Moment hierarchy for the mixed-spin (1/2, 1) Heisenberg model on the triangular kagome lattice, J = (0.8, 1)

Spins 1/2 (A sites) and 1 (B sites) sit on the infinite triangular kagome lattice (a kagome lattice with a small triangle set into each triangle). Its 2D cell has nine sites (A1 to A3, B1 to B6), and B5(0,−1) is B5 shifted by (0,−1) cells. Each cell's 18 bonds form two symmetry classes:
class 1, J₁ = 0.8: A1–B1, A1–B3, A1–B5(0,−1), A1–B6(0,−1), A2–B1, A2–B2, A2–B4, A2–B5, A3–B2, A3–B3, A3–B4(−1,0), A3–B6(−1,0) (making a connected net)
class 2, J₂ = 1: B1–B2, B1–B3, B2–B3, B4–B5, B4–B6, B5–B6 (making triangles)
H = Σ J Sᵢ·Sⱼ counts each bond once, with ħ = 1. Bound the ground-state energy per site, e.

Bounds and proved ranges are rounded outwards (lower ends down, upper ends up). Gaps and percentages come from the printed numbers.

Let c₁, c₂ be the means of ⟨S·S⟩ over each class. Then e = (16/15)c₁ + (2/3)c₂. Squares give a first bound. Their four-spin terms cancel by S×S = iS, and an unbonded pair is given its extreme S·S.
Let S be A1's spin, and L₁ the sum over B1, B3, B5(0,−1), B6(0,−1). For U = −4.1 S − 0.5 L₁ + iS×L₁ and V = 2.1 + S·L₁,
  0 ≤ U†·U + V² = 17.0175 + 14.5 S·L₁ + L₁².
On average S·L₁ = 4c₁ and L₁² ≤ 16 + 4c₂, so 58c₁ + 4c₂ ≥ −33.0175.
Let S be B1's spin, and L₁ the sum over A1, A2 and L₂ the sum over B2, B3. For U = −2.5 S − 0.9 L₁ − L₂ + iS×(0.9 L₁ + L₂) and V = 2.5 + S·(0.9 L₁ + L₂),
  0 ≤ U†·U + V² = 18.75 + 11.07 S·L₁ + 12S·L₂ + 2.43 L₁² + 5.4 L₁·L₂ + 3L₂².
On average S·L₁ = 2c₁, S·L₂ = 2c₂, L₁² ≤ 2, L₁·L₂ ≤ 1 + 2c₁ and L₂² = 4 + 2c₂, so 32.94 c₁ + 30c₂ ≥ −41.01.
Multiplying by 0.006243 and 0.02139 and adding gives e ≥ −1.08334 + R, with the remainder R = −0.00002 c₁ − 0.000006 c₂ (rounded away from zero). Since c₁ ≤ 1/2 and c₂ ≤ 1, R ≥ −0.00002. So e ≥ −1.0834.

Any state bounds e from above. These repeat a unit along the given cell vectors, perhaps with commuting or disjoint gates on top, so that interval arithmetic can evaluate them on the infinite lattice.
optimized unit | repeated by | e ≤
nine unentangled spins | (1,0) (0,1) | −0.6 + 10⁻⁶
nine spins with 18 commuting gates exp(−iθSᶻSᶻ), one a bond, in local axes | (1,0) (0,1) | −0.7928
one 10-site and one 8-site cluster | (1,0) (1,−2) | −0.8689
one 10-site, one 9-site and one 8-site cluster joined by six 3-site gates | (1,1) (1,−2) | −0.8832

The matrix ⟨P†Q⟩ over any list of operators is positive semidefinite in every state. A ground state averaged over symmetries keeps its energy, so entries can be equated under translations and 12 point operations, and many vanish or coincide by spin symmetries and time reversal. Optimizing over the remaining entries, or moments, is a semidefinite program, whose dual certificate is verified in interval arithmetic. Lists are centred on A1 and B1, with 1 included, and reach is the sum of an operator's sites' distances from the centre, in bonds. For example, with A1, B1, B3 as sites 0 to 2, the matrix's real part, summed over components, includes
P \ Q | S₀ | S₁ | S₂ | iS₀×S₁ | iS₀×S₂
S₀ | 3/4 | c₁ | c₁ | −c₁ | −c₁
S₁ | c₁ | 2 | c₂ | c₁ | 0
S₂ | c₁ | c₂ | 2 | 0 | c₁
iS₀×S₁ | −c₁ | c₁ | 0 | 1 − (1/2)c₁ | (1/2)c₂
iS₀×S₂ | −c₁ | 0 | c₁ | (1/2)c₂ | 1 − (1/2)c₁

rung | operators added (how many at each centre) | moments | e ≥ | relative gap to −0.8832 | uncertified c₁, c₂ | seconds
1 | Sᵢ to reach 1 (5+5) | 6 | −1.3199 | 49% | −0.61, −1.00 | <0.1
2 | Sᵢ to reach 5 (47+45) | 86 | −1.3199 | 49% | −0.61, −1.00 | <0.1
3 | Sᵢ·Sⱼ on bonds to reach 6 (30+30) | 174 | −1.1164 | 26% | −0.42, −1.00 | <0.1
4 | Sᵢ×Sⱼ on bonds to reach 7 (46+42) | 441 | −0.9766 | 11% | −0.37, −0.87 | 0.2
5 | rank-2 SᵢSⱼ on bonds to reach 6 (30+30) | 441 | −0.9766 | 11% | −0.37, −0.87 | 0.2
6 | products of spins two steps apart to reach 3 (42+42) | 827 | −0.9596 | 8.7% | −0.38, −0.83 | 0.5
7 | three-spin products to reach 3 (56+56) | 1375 | −0.9432 | 6.8% | −0.36, −0.84 | 1
8 | Sᵢ·Sⱼ on bonds to reach 9 (70+68); Sᵢ×Sⱼ on bonds to reach 12 (126+117); rank-2 SᵢSⱼ on bonds to reach 9 (70+68); products of spins two steps apart to reach 7 (156+153); three-spin products to reach 8 (200+200) | 6961 | −0.9385 | 6.3% | −0.35, −0.84 | 84
Rank 2 is the symmetric traceless part of the tensor product, and pairs two steps apart get all three products. Three-spin products live on connected triples, as Sᵢ(Sⱼ·Sₖ) and Sᵢ·(Sⱼ×Sₖ). The levels of a braced square require 2c₁ + 3c₂ ≥ −3.5, but rungs 1, 2 and 3 have −4.22, −4.22 and −3.84. Rung 4 has −3.35.

Starting from rung 7's −0.9432, each group of operators is either dropped or extended by one shell, and the extensions' gains were used to choose rung 8:
operators | e ≥ if dropped | next reach (how many) | moments | e ≥ if extended
Sᵢ | −0.9516 | 6 (69+66) | 1617 | −0.9432
Sᵢ·Sⱼ on bonds | −0.9459 | 7 (46+42) | 1464 | −0.9430
Sᵢ×Sⱼ on bonds | −0.9594 | 8 (54+48) | 1457 | −0.9429
rank-2 SᵢSⱼ on bonds | −0.9432 | 7 (46+42) | 1464 | −0.9432
products of spins two steps apart | −0.9458 | 4 (72+72) | 1595 | −0.9422
three-spin products | −0.9596 | 4 (80+84) | 1739 | −0.9411
Dropping three-spin products costs most, 0.0164 or 27% of that rung's gap. Of the extensions that were run, that of three-spin products gains most, 0.0021 or 3.5% of that rung's gap. Adding Sᵢ·Sⱼ on bonds gained 0.2035 at first, but only 0.0027 of that is lost by dropping them now.

Rung 8 raises the −1.0834 worked out above to −0.9385, with a separate certificate that isn't printed. So −0.9385 ≤ e ≤ −0.8832, which is 0.2832 to 0.3385 below the unentangled state's −0.6. Diagonalizing 9 sites with periods (1,0) (0,1) gives an uncertified −0.9094. Minimizing and maximizing a mean under rung 7 and e ≤ −0.8832 bounds it too.
symmetry-averaged mean | rung 8, uncertified | best trial state | proved range
c₁ | −0.354 | −0.307 | −0.410 to −0.243
c₂ | −0.841 | −0.833 | −0.935 to −0.670
S·S on A1–B2 (2 steps) | 0.406 | not run | 0.137 to 0.492
S·S on A1–A2 (2 steps) | −0.069 | not run | −0.212 to 0.151
S·S on A1–B4 (3 steps) | 0.059 | not run | ≥ −0.497
S·S on A1–B5 (3 steps) | 0.059 | not run | ≥ −0.484
S·S on A1–B6 (4 steps) | −0.115 | not run | not run

At other values of J₁, rung 7 and a state with commuting gates, its repeating unit and angles chosen afresh for each row, give these bounds, beside the rung's uncertified means:
J₁ | e ≥ | e ≤ | relative gap | c₁ | c₂ | S·S on A1–B2
0.2 | −0.6898 | −0.5627 | 23% | −0.19 | −0.96 | 0.29
0.4 | −0.7614 | −0.6347 | 20% | −0.31 | −0.89 | 0.41
0.6 | −0.8495 | −0.7121 | 19% | −0.34 | −0.86 | 0.42
1 | −1.0397 | −0.8759 | 19% | −0.37 | −0.83 | 0.41
1.2 | −1.1382 | −0.9607 | 18% | −0.37 | −0.81 | 0.41
1.6 | −1.3395 | −1.1344 | 18% | −0.38 | −0.79 | 0.40